A lower bound from overlapping impurity models for a C₁₄H₁₄ hydrocarbon with one hexagon in the Hubbard model

The molecule is C₁₄H₁₄, with the SMILES C=CC=C1C=CC(C=C)=CC1=CC=C. Its 14 carbons, numbered in that order, have one π orbital each, and the 14 bonds are 1–2–…–9, 10–11–12–13–14, 4–11 and 7–10. The Hamiltonian is H = −t Σ hᵢⱼ + U Σ nᵢ↑nᵢ↓, where hᵢⱼ = Σσ (c†ᵢσ cⱼσ + h.c.) hops along a bond. Here t = 1 and U = 1.5, so energies are in units of t.

We bound E₀, the lowest energy of this finite lattice model with 14 π electrons, by writing H as small impurity models plus free electrons.

Bounds are rounded outwards (lower ones down, upper ones up, after a tiny safety margin that can shift even round values). Gaps and their percentages come from the printed numbers.

The Hückel levels are ±2.313, ±1.756, ±1.594, ±1.213, ±1, ±0.727 and ±0.175, so 14 free electrons close a shell below a gap of 0.350. The best determinant found, which breaks spin symmetry with |n↑ − n↓| up to 0.45, gives −12.359 and a matrix-product state of bond dimension 320 gives E₀ ≤ −12.960. The difference, 0.601, serves as the correlation energy.

Let P be the spin-summed density matrix of free electrons at a temperature τ. For τ = 0.3, the best of seven tried for single atoms, the chemical potential is 0.00 and the occupations, each rounded from its full value, are over 1.99, 1.99 (×2), 1.97, 1.93, 1.84, 1.28, 0.72, 0.16, 0.07, 0.03, 0.01 (×2) and under 0.01. In P, atom i is tied to just one other orbital, its bath fᵢ ∝ Σ Pᵢⱼcⱼ over j ≠ i. Since 1.5n↑n↓ = 0.75(n − 1)² + 0.75(n − 1), we take from H, for each atom, the two-orbital piece 0.75(nᵢ − 1)² − vΣσ(c†ᵢσfᵢσ + h.c.), with fᵢ normalized. What remains has no interaction, and the lowest energies of all the parts add up to a lower bound, although the fᵢ overlap. A piece's lowest energy is 0.375 − √(0.140625 + 4v²). Below, fᵢ is row i of 100P, rounded and without its smallest entries; v is tuned; and the slack is the piece's mean in the trial state less its bound.

atom | fᵢ ∝ | v | energy ≥ | slack
1 | 75c₂ − 17c₄ + 6c₆ + 6c₁₂ − 3c₈ + 3c₁₀ − 3c₁₄ | 0.24 | −0.2342 | 0.066
2 | 75c₁ + 58c₃ − 11c₅ − 9c₁₁ + 5c₇ − 3c₉ + 3c₁₃ | 0.58 | −0.8442 | 0.028
3 | 58c₂ + 55c₄ − 12c₆ − 12c₁₂ − 6c₁₀ + 6c₁₄ + 5c₈ | 0.25 | −0.2501 | 0.094
4 | 55c₃ + 55c₅ + 46c₁₁ − 17c₁ − 17c₇ − 9c₁₃ + 8c₉ | 0.44 | −0.5816 | 0.051
5 | 68c₆ + 55c₄ − 23c₁₀ − 11c₂ − 8c₈ − 5c₁₂ | 0.38 | −0.4725 | 0.050
6 | 68c₅ + 54c₇ − 19c₁₁ − 17c₉ − 12c₃ + 6c₁ + 6c₁₃ | 0.35 | −0.4192 | 0.049
7 | 58c₁₀ + 54c₆ + 46c₈ − 17c₄ − 8c₁₂ + 5c₂ + 4c₁₄ | 0.39 | −0.4905 | 0.060
8 | 81c₉ + 46c₇ − 8c₅ − 6c₁₁ + 5c₃ − 3c₁ | 0.62 | −0.9205 | 0.023
9 | 81c₈ − 19c₁₀ − 17c₆ + 8c₄ + 4c₁₂ − 3c₂ | 0.25 | −0.2501 | 0.041
10 | 58c₇ + 58c₁₁ − 23c₅ − 19c₉ − 12c₁₃ − 6c₃ + 3c₁ | 0.35 | −0.4192 | 0.059
11 | 58c₁₀ + 54c₁₂ + 46c₄ − 19c₆ − 16c₁₄ − 9c₂ − 6c₈ | 0.53 | −0.7494 | 0.047
12 | 58c₁₃ + 54c₁₁ − 12c₃ − 8c₇ + 6c₁ − 5c₅ + 4c₉ | 0.22 | −0.2032 | 0.101
13 | 75c₁₄ + 58c₁₂ − 12c₁₀ − 9c₄ + 6c₆ + 3c₂ | 0.63 | −0.9397 | 0.028
14 | 75c₁₃ − 16c₁₁ + 6c₃ + 4c₇ − 3c₁ | 0.2 | −0.1733 | 0.075

The 14 pieces add up to at least −6.9477. H's one-body matrix less theirs has eigenvalues e = ±1.4215, ±0.8528, ±0.7201, ±0.3184, ±0.1739, ±0.0271 and ±0.0002, and the remainder is Σ e(n − 1) over those orbitals. With 14 electrons Σ e(n − 1) is at least −7.028, so E₀ ≥ −7.028 − 6.9477 = −13.9757. The 14 pieces' slacks add up to 0.772, which is 76% of the 1.0157 between this and the upper bound. The pieces take so much hopping that the gap at the Fermi level shrinks from 0.350 to almost nothing in the remainder.

With P unrounded, τ sets how far the baths reach. A piece can also be a bond with its baths (orthogonalized to it and each other), any one-body terms and tuned shares of U. Each bound is found and verified in about 0.5 s for atoms and 2.7 s for bonds, and gaps are shares of the correlation energy.

τ | neighbours' share of Σ Pᵢⱼ², i ≠ j | E₀ ≥ from 14 atoms | gap | E₀ ≥ from 14 bonds | gap
0.1 | 88% | −14.389 | 238% | −13.352 | 65%
0.2 | 91% | −14.079 | 186% | −13.399 | 73%
0.3 | 93% | −13.960 | 166% | −13.366 | 68%
0.5 | 97% | −13.984 | 170% | −13.310 | 58%
0.7 | 98% | −14.120 | 193% | −13.322 | 60%
1 | 99% | −14.288 | 221% | −13.377 | 69%
2 | 99.9% | −14.486 | 254% | −13.459 | 83%

Without baths, the bounds and gaps are −17.554 (764%) for atoms, −15.940 (496%) for bonds, −14.389 (238%) for triples and −13.675 (119%) for connected sets of four. At best, −13.310 ≤ E₀ ≤ −12.960. At other U, the best of those temperatures give:

U | best determinant | E₀ ≤ | τ | E₀ ≥ from atoms | gap | τ | E₀ ≥ from bonds | gap
0.5 | −15.803 | −15.876 | 0.1 | −16.153 | 379% | 0.1 | −15.958 | 112%
1 | −14.053 | −14.345 | 0.3 | −14.987 | 220% | 0.1 | −14.558 | 73%
2 | −10.779 | −11.717 | 0.5 | −13.001 | 137% | 0.7 | −12.157 | 47%
4 | −6.506 | −8.029 | 1 | −9.988 | 129% | 1 | −8.633 | 40%
8 | −3.434 | −4.577 | 2 | −6.365 | 156% | 2 | −5.056 | 42%